Bounds on Be₂Li⁹⁺ (equilateral triangle, R = 0.5 bohr) carried over from other molecules

Two electrons move in the continuum around fixed nuclei: Be(1), Be(2) and Li form an equilateral triangle of side R, where R = 0.5. In atomic units Ĥ = h₁ + h₂ + 1/r₁₂, with h = −∇²/2 − 4/r_Be(1) − 4/r_Be(2) − 3/r_Li. Energies omit the nuclear repulsion, 2·12/0.5 + 16/0.5 = 80. The point group is C2v, with Be(1) at (0, 0.25, −0.12), Be(2) at (0, −0.25, −0.12) and Li at (0, 0, 0.31). How well do certified results for other charges and sizes bound the energy E of its lowest singlet and triplet, with no new integral?

Bounds are rounded outwards (lower ones down, upper ones up), with L/κ and its weighted sum rounded down. Percentages come from the printed numbers.

Let another molecule have the certified lower bound L, and fit on some of these centres when enlarged κ times. Scaling gives κT − ΣZ/r + 1/r₁₂ ≥ L/κ with its charges Z, where T is the kinetic energy. Averaging over equivalent placings shares those charges out. From a library of solved molecules of comparable charge and size, a linear program picks some, with weights w that use no more repulsion than Ĥ has (Σw ≤ 1), and leave a share t = 1 − Σwκ ≥ 0 of T. If charges totalling z are still missing, they and tT are bounded like a hydrogenic atom, which costs z²/t for singlets and 5z²/(8t) for triplets. Then E is at least Σ wL/κ less that cost. Each row names a molecule, its charges and the centres that it is put on, and κ is the first two centres' distance here over that in the molecule (rounded up if irrational).

singlets of diatomics | L | κ | Z at Be(1) | Z at Li | L/κ | w
B₂⁸⁺ (5, 5) on Be(1), Be(2) | −51.931 | 0.5/0.4 = 1.25 | 5 | 0 | −41.545 | 0.05
B₂⁸⁺ (5, 5) on Be(1), Be(2) | −43.009 | 0.5/0.6 = 5/6 | 5 | 0 | −51.611 | 0.45
B₂⁸⁺ (5, 5) on Be(1), Li | −43.009 | 0.5/0.6 = 5/6 | 2.5 | 5 | −51.611 | 0.375
F₂¹⁶⁺ (9, 9) on Be(1), Li | −163.698 | 0.5/0.25 = 2 | 4.5 | 9 | −81.849 | 0.125
weighted sum |  | 1 | 4 | 3 | −54.8875 | 1

No charge is missing, so E ≥ −54.8875.

singlets of up to three centres | L | κ | Z at Be(1) | Z at Li | L/κ | w
Li₂He⁶⁺ (3, 3, 2) on Be(1), Be(2), Li | −26.284 | 0.5/0.6 = 5/6 | 3 | 2 | −31.541 | 0.3
Li₂He⁶⁺ (3, 3, 2) on Be(1), Be(2), Li | −19.436 | 0.5/1 = 0.5 | 3 | 2 | −38.872 | 0.1
Be₂H⁷⁺ (4, 4, 1) on Be(1), Be(2), Li | −36.993 | 0.5/0.5 = 1 | 4 | 1 | −36.993 | 0.2
B₃¹³⁺ (5, 5, 5) on Be(1), Be(2), Li | −82.529 | 0.5/0.4 = 1.25 | 5 | 5 | −66.024 | 0.4
weighted sum |  | 1 | 4 | 3 | −47.1577 | 1

No charge is missing, so E ≥ −47.1577. From above, the library's best singlet trial function for this shape, that of Li₂He⁶⁺ (3, 3, 2) on Be(1), Be(2), Li, with κ = 5/6, has T ≤ 11.416, 1/r₁₂ ≤ 1.982 and Σ1/r ≥ 5.216 at Be(1)/Be(2) and 4.191 at Li, so E ≤ 11.416/(5/6)² + (1.982 − 8·5.216 − 3·4.191)/(5/6) ≤ −46.343.

triplets of diatomics | L | κ | Z at Be(1) | Z at Li | L/κ | w
BBe⁷⁺ (5, 4) on Be(1), Be(2) | −32.201 | 0.5/0.6 = 5/6 | 4.5 | 0 | −38.642 | 0.5
C₂¹⁰⁺ (6, 6) on Be(1), Be(2) | −56.120 | 0.5/0.5 = 1 | 6 | 0 | −56.120 | 1/24
C₂¹⁰⁺ (6, 6) on Be(1), Li | −56.120 | 0.5/0.5 = 1 | 3 | 6 | −56.120 | 0.375
F₂¹⁶⁺ (9, 9) on Be(1), Li | −136.442 | 0.5/0.25 = 2 | 4.5 | 9 | −68.221 | 1/12
weighted sum |  | 1 | 4 | 3 | −48.3895 | 1

No charge is missing, so E ≥ −48.3895.

triplets of up to three centres | L | κ | Z at Be(1) | Z at Li | L/κ | w
Li₂He⁶⁺ (3, 3, 2) on Be(1), Be(2), Li | −21.531 | 0.5/0.6 = 5/6 | 3 | 2 | −25.838 | 2/9
Li₃⁷⁺ (3, 3, 3) on Be(1), Be(2), Li | −22.335 | 0.5/0.8 = 0.625 | 3 | 3 | −35.736 | 4/27
Be₂H⁷⁺ (4, 4, 1) on Be(1), Be(2), Li | −30.556 | 0.5/0.5 = 1 | 4 | 1 | −30.556 | 7/27
B₃¹³⁺ (5, 5, 5) on Be(1), Be(2), Li | −68.636 | 0.5/0.4 = 1.25 | 5 | 5 | −54.909 | 10/27
weighted sum |  | 1 | 4 | 3 | −39.2946 | 1

No charge is missing, so E ≥ −39.2946. From above, the library's best triplet trial function for this shape, that of Li₂He⁶⁺ (3, 3, 2) on Be(1), Be(2), Li, with κ = 5/6, has T ≤ 13.833, 1/r₁₂ ≤ 1.292 and Σ1/r ≥ 4.931 at Be(1)/Be(2) and 3.533 at Li, so E ≤ 13.833/(5/6)² + (1.292 − 8·4.931 − 3·3.533)/(5/6) ≤ −38.586.

Solving this system directly shows the losses. In brackets is each bound's distance from the direct upper bound, relative to the ionization energy (the ion's ground energy, from a separate trial function, less this level's upper bound: −24.591 + 46.556 = 21.965 for ¹A₁, −24.591 + 38.859 = 14.268 for ³B₂):

spin | direct enclosure | direct, without electron repulsion | carried lower bounds | carried upper bound
singlet | [−46.5566535, −46.5566269] | −49.196 (12%) | −54.8875 (38%), −47.1577 (2.7%) | −46.343 (0.97%)
triplet | [−38.8597019, −38.8596201] | −40.567 (12%) | −48.3895 (67%), −39.2946 (3.0%) | −38.586 (1.9%)

The carried bounds alone put the triplet at least 7.0484 above the singlet.